17 free fermions in a floor plan of ten rectangles

· A · · ·
· B · · ·
C D E F ·
G H · I J

The lettered columns are 2, 3, 2, 1 and 1 wide, and the rows, from the top, 1, 2, 1 and 2 high. Spinless fermions fill the lowest 17 levels λₙ of the continuum −∇² in their union, which has hard walls. Bound each level and the total energy. Do these levels obey Pólya's conjecture?

Bounds are rounded outwards (lower ones down, upper ones up), and the levels' ratios to Pólya's bound are rounded down. Gaps and percentages come from the printed bounds.

With area 31, the Li–Yau bound on the sum is 2π×17²/31 ≥ 58.57. Cutting the region into rectangles, and freeing each side that isn't entirely wall, lowers every level. A rectangle's levels are π² times the sum of (half-waves/length)² along x and y:

piece | size | hard on | levels/π²
AB | 3×3 | left, right, top | (1/3)² + (1/6)² = 5/36; (1/3)² + (1/2)² = 13/36; (2/3)² + (1/6)² = 17/36; (2/3)² + (1/2)² = 25/36; (1/3)² + (5/6)² = 29/36; too high: 1 + (1/6)² = 37/36
CDGH | 5×3 | left, bottom | (1/10)² + (1/6)² = 17/450; (3/10)² + (1/6)² = 53/450; (1/10)² + (1/2)² = 13/50; (1/2)² + (1/6)² = 5/18; (3/10)² + (1/2)² = 17/50; (1/2)² + (1/2)² = 1/2; (7/10)² + (1/6)² = 233/450; (1/10)² + (5/6)² = 317/450; (7/10)² + (1/2)² = 37/50; (3/10)² + (5/6)² = 353/450; too high: (9/10)² + (1/6)² = 377/450
E | 2×1 | bottom, top | too high: 0 + 1 = 1
F | 1×1 | right, top | (1/2)² + (1/2)² = 1/2; too high: (1/2)² + (3/2)² = 5/2
IJ | 2×2 | left, right, bottom | (1/2)² + (1/4)² = 5/16; too high: (1/2)² + (3/4)² = 13/16

Hard partitions raise every level:

piece | size | levels/π²
AB | 3×3 | (1/3)² + (1/3)² = 2/9; (1/3)² + (2/3)² = 5/9; (2/3)² + (1/3)² = 5/9; (2/3)² + (2/3)² = 8/9; (1/3)² + 1 = 10/9; 1 + (1/3)² = 10/9; too high: (2/3)² + 1 = 13/9
CDGH | 5×3 | (1/5)² + (1/3)² = 34/225; (2/5)² + (1/3)² = 61/225; (3/5)² + (1/3)² = 106/225; (1/5)² + (2/3)² = 109/225; (2/5)² + (2/3)² = 136/225; (4/5)² + (1/3)² = 169/225; (3/5)² + (2/3)² = 181/225; (1/5)² + 1 = 26/25; (4/5)² + (2/3)² = 244/225; 1 + (1/3)² = 10/9; too high: (2/5)² + 1 = 29/25
EF | 3×1 | (1/3)² + 1 = 10/9; too high: (2/3)² + 1 = 13/9
IJ | 2×2 | (1/2)² + (1/2)² = 1/2; too high: (1/2)² + 1 = 5/4

Crouzeix–Raviart levels μₙ on triangles of diameter at most h give 1/λₙ ≤ 1/μₙ + (0.1893h)² (Liu). This proves λ₂₁ ≥ 11.4, which lets the Lehmann–Goerisch method turn 20 piecewise polynomial Ritz functions into lower bounds. Level by level, there are four lower bounds and two upper ones:

n | ≥ cut | ≥ enclosing 9×6 box | ≥ Liu | ≥ Lehmann | ≤ Ritz | ≤ partitioned
1 | 0.37 | 0.39 | 1.07 | 1.0782 | 1.0784 | 1.50
2 | 1.16 | 0.76 | 1.81 | 1.8210 | 1.8211 | 2.20
3 | 1.37 | 1.21 | 2.49 | 2.5130 | 2.5131 | 2.68
4 | 2.56 | 1.37 | 3.40 | 3.4388 | 3.4389 | 4.65
5 | 2.74 | 1.58 | 4.05 | 4.1024 | 4.1025 | 4.79
6 | 3.08 | 2.19 | 4.62 | 4.6794 | 4.6795 | 4.94
7 | 3.35 | 2.22 | 4.86 | 4.9173 | 4.9175 | 5.49
8 | 3.56 | 2.58 | 5.12 | 5.1774 | 5.1775 | 5.49
9 | 4.66 | 2.95 | 5.65 | 5.7234 | 5.7235 | 5.97
10 | 4.93 | 3.04 | 6.36 | 6.4510 | 6.4512 | 7.42
11 | 4.93 | 3.32 | 7.22 | 7.3367 | 7.3369 | 7.94
12 | 5.11 | 3.56 | 7.68 | 7.8098 | 7.8100 | 8.78
13 | 6.85 | 4.14 | 8.12 | 8.2570 | 8.2573 | 10.27
14 | 6.95 | 4.41 | 8.74 | 8.9762 | 8.9769 | 10.71
15 | 7.30 | 4.50 | 8.93 | 9.1590 | 9.1599 | 10.97
16 | 7.74 | 4.66 | 9.89 | 10.0986 | 10.0998 | 10.97
17 | 7.95 | 4.87 | 10.46 | 10.6799 | 10.6874 | 10.97

Below, bracketing sums the cut and partitioned columns, and the finer Liu row and the last row sum theirs. The other rows are separate runs. Rows with a polynomial degree use Lehmann–Goerisch and Ritz, on meshes that are plain or graded towards the re-entrant corners. Liu's totals are compared with the last upper bound.

method | size | total ≥ | total ≤ | gap/upper | time
bracketing | 5 and 4 pieces | 74 | 116 | 36% | –
Liu, h = 0.79 | 448 edges | 82.29 | – | 20% | 80 ms
Liu, h = 0.20 | 7552 edges | 100.4 | – | 1.8% | 1.3 s
degree 2 | 129 functions | no bound, as Ritz value 20 is 13.07 | 109.2 | – | 10 ms
degree 3 | 313 functions | 88 | 103 | 15% | 50 ms
degree 3, graded | 877 functions | 94.4 | 102.7 | 8.1% | 0.1 s
degree 5, graded | 4121 functions | 102.219 | 102.232 | 0.013% | 0.5 s

Pólya's λₙ ≥ 4πn/31 holds for all 17: in order, the levels are at least 2.65, 2.24, 2.06, 2.12, 2.02, 1.92, 1.73, 1.59, 1.56, 1.59, 1.64, 1.60, 1.56, 1.58, 1.50, 1.55, 1.54 times as high. Summed, it would give 62.02, or 61% of the last upper bound.